Bounds on the magnetization curve of the mixed-spin (1/2, 1) Heisenberg antiferromagnet on a partly bond-decorated deltoidal trihexagonal lattice, J = (1, 1, 1)

Spins 1/2 (A and B sites) and 1 (C and D sites) sit on the infinite deltoidal trihexagonal lattice with an extra site on each bond of one kind. Its 2D cell has twelve sites (A, B1 to B3, C1, C2, D1 to D6), and B1(−1,1) is B1 shifted by (−1,1) cells. Each cell's 18 bonds form three symmetry classes:
class 1, J₁ = 1: A–B1, A–B1(−1,1), A–B2, A–B2(0,1), A–B3, A–B3(−1,0) (original bonds, making a connected net)
class 2, J₂ = 1: B1–D2, B1–D3, B2–D4, B2–D6, B3–D1, B3–D5 (making three-site paths)
class 3, J₃ = 1: C1–D1(0,−1), C1–D2, C1–D4, C2–D3, C2–D5, C2–D6(1,0) (making three-arm stars)
H = Σ J Sᵢ·Sⱼ − h Σ Sᶻᵢ counts each bond once, with ħ = 1. Bound the ground-state energy per site e at every h ≥ 0, and the field h* at which all spins become polarized.

Decimal bounds and ranges are rounded outwards (lower ends down, upper ends up). Gaps come from the rounded bounds.

Let c₁, c₂, c₃ be the mean of ⟨S·S⟩ over each class, and m that of ⟨Sᶻ⟩, which by site letter is m = (1/12)m(A) + (1/4)m(B) + (1/6)m(C) + (1/2)m(D). Then e = (1/2)c₁ + (1/2)c₂ + (1/2)c₃ − hm. A piece with total spin T has Tᶻ ≤ T, so any rising line under its levels, plotted against T, is an operator inequality in Tᶻ. Averaged over the piece's symmetry copies, it holds for these means in any state. S₁, S₂, … are a piece's spins as listed, and a sum of spins shares its letter with its quantum number.

The bond A–B1 has levels −3/4, 1/4 at T = 0, 1, so c₁ ≥ max[−3/4, m(A) + m(B) − 3/4].
The bond B1–D2 has levels −1, 1/2 at T = 1/2, 3/2, so c₂ ≥ max[−1, (3/2)m(B) + (3/2)m(D) − 7/4].
The bond C1–D1(0,−1) has levels −2, −1, 1 at T = 0, 1, 2, so c₃ ≥ max[−2, m(C) + m(D) − 2, 2m(C) + 2m(D) − 3].
(a) On the three-arm star {C1, D2, D4, D1(0,−1)}, K = S₂+S₃+S₄ and T = S₁+K give S₁·K = (1/2)T(T+1) − (1/2)K(K+1) − 1. Its lowest level for each T is −2, −3, −4, −1, 3 at T = 0, 1, 2, 3, 4, and Tᶻ averages to m(C) + 3m(D). So
  3c₃ ≥ max[−4, 3m(C) + 9m(D) − 10, 4m(C) + 12m(D) − 13].
(b) On the four-arm star {B1, A, A(1,−1), D2, D3}, K = S₂+S₃+S₄+S₅ and T = S₁+K give S₁·K = (1/2)T(T+1) − (1/2)K(K+1) − 3/8. Its lowest level for each T is −1, −3/2, −2, 3/2 at T = 1/2, 3/2, 5/2, 7/2, and Tᶻ averages to 2m(A) + m(B) + 2m(D). So
  2c₁ + 2c₂ ≥ max[−2, 7m(A) + (7/2)m(B) + 7m(D) − 43/4].
(c) On the six-arm star {A, B1, B2, B3, B2(0,1), B3(−1,0), B1(−1,1)}, K = S₂+…+S₇ and T = S₁+K give S₁·K = (1/2)T(T+1) − (1/2)K(K+1) − 3/8. Its lowest level for each T is −1, −3/2, −2, 3/2 at T = 1/2, 3/2, 5/2, 7/2, and Tᶻ averages to m(A) + 6m(B). So
  6c₁ ≥ max[−2, (7/2)m(A) + 21m(B) − 43/4].

Minimizing e under these, with c₁ ≤ 1/4, c₂ ≤ 1/2, c₃ ≤ 1, |m(A)| ≤ 1/2, |m(B)| ≤ 1/2, |m(C)| ≤ 1 and |m(D)| ≤ 1, gives a broken line:
h | optimal c₁, c₂, c₃ | optimal m(A), m(B), m(C), m(D) | e ≥
0 to 3 | −1/3, −2/3, −4/3 | 13/36, 1/18, 0, 2/3 | −7/6 − (163/432)h
3 to 4 | −1/3, −2/3, −1 | 13/36, 1/18, 1/3, 2/3 | −1 − (187/432)h
4 to 167/40 | −1/3, −2/3, −13/27 | 53/108, −2/27, 25/54, 43/54 | −20/27 − (215/432)h
167/40 to 9/2 | −1/3, −15/26, −1/3 | 73/156, −2/39, 1/2, 5/6 | −97/156 − (985/1872)h
9/2 to 19/4 | −1/3, 1/8, −1/3 | 0, 5/12, 1/2, 5/6 | −13/48 − (29/48)h
19/4 to 17/3 | −1/3, 3/8, 1 | 0, 5/12, 1, 1 | 25/48 − (37/48)h
above 17/3 | 1/4, 1/2, 1 | 1/2, 1/2, 1, 1 | 7/8 − (5/6)h
As e is concave in h, and its slope is at least −5/6, only the corners need proof, each by a positive combination of the inequalities. For example:
  h = 0: e = (1/2)c₃ + (1/2)(c₁ + c₂) ≥ −2/3 − 1/2 = −7/6
  h = 167/40: e = (139/480)(c₁ − m(A) − m(B)) + (29/120)(2c₂ − 3m(B) − 3m(D)) + (47/240)(c₃ − 2m(C) − 2m(D)) + (73/240)(c₃ − m(C) − 3m(D)) + (1/240)(4c₁ + 4c₂ − 14m(A) − 7m(B) − 14m(D)) + (31/160)c₁ ≥ −139/640 − 203/240 − 47/80 − 73/72 − 43/480 − 31/480 = −3247/1152
  h = 17/3: e = (11/12)(−m(D)) + (13/30)(c₁ − m(A) − m(B)) + (1/4)(2c₂ − 3m(B) − 3m(D)) + (5/12)(c₃ − 2m(C) − 2m(D)) + (1/36)(3c₃ − 4m(C) − 12m(D)) + (1/180)(12c₁ − 7m(A) − 42m(B)) ≥ −11/12 − 13/40 − 7/8 − 5/4 − 13/36 − 43/360 = −277/72

Trial states give upper bounds. In the cone state the spins have azimuth 0° at A, 180° at B1, 180° at B2, 180° at B3, 180° at C1, 180° at C2, 0° at D1, 0° at D2, 0° at D3, 0° at D4, 0° at D5, 0° at D6 in every cell, and one polar angle θ. So e ≤ −(7/8) sin²θ + (7/8) cos²θ − (5/6)h cos θ, which is least at cos θ = (5/21)h, up to 1.
State 1 has all spins up: c₁ = 1/4, c₂ = 1/2, c₃ = 1 and m = 5/6, so e ≤ 7/8 − (5/6)h.

The pieces are added one at a time below. Gaps are relative to 0.875, the size of the trial energy at h = 0. The last column is what the inequalities allow once e is at most the trial energy, before that is rounded.
h | e ≥ from bonds | with (a) | with (b) | with (c) | e ≤ | gap | m over its saturated value
0 | −1.875 | −1.542 | −1.167 | −1.167 | −0.875 (cone) | 33% | ≤ 0.56
1 | −2.125 | −1.848 | −1.556 | −1.544 | −0.974 (cone) | 65% | ≤ 0.70
2 | −2.375 | −2.153 | −1.945 | −1.922 | −1.271 (cone) | 74% | 0.06 to 0.82
3 | −2.625 | −2.459 | −2.334 | −2.299 | −1.767 (cone) | 61% | 0.24 to 0.94
4 | −3.042 | −2.820 | −2.778 | −2.732 | −2.462 (cone) | 31% | 0.38 to 1.00
5 | −3.542 | −3.375 | −3.375 | −3.334 | −3.291 (state 1) | 4.9% | 0.72 to 1.00

Above h = 17/3 the lower bound equals the polarized state's energy, so h* ≤ 17/3. The cone is lower than that state up to h = 21/5. Small tilts εu, with u = 6, −4, −4, −4, −2, −2, 1, 1, 1, 1, 1, 1 on A, B1, B2, B3, C1, C2, D1, D2, D3, D4, D5, D6, do better. As Σ(uᵢ − uⱼ)² is 600, 150 and 54 by class, they change a cell's energy by ε²/2 times hΣSᵢuᵢ² − ΣJSᵢSⱼ(uᵢ − uⱼ)² = 56h − 279, which is negative for h < 279/56. So 4.982 ≤ h* ≤ 5.667.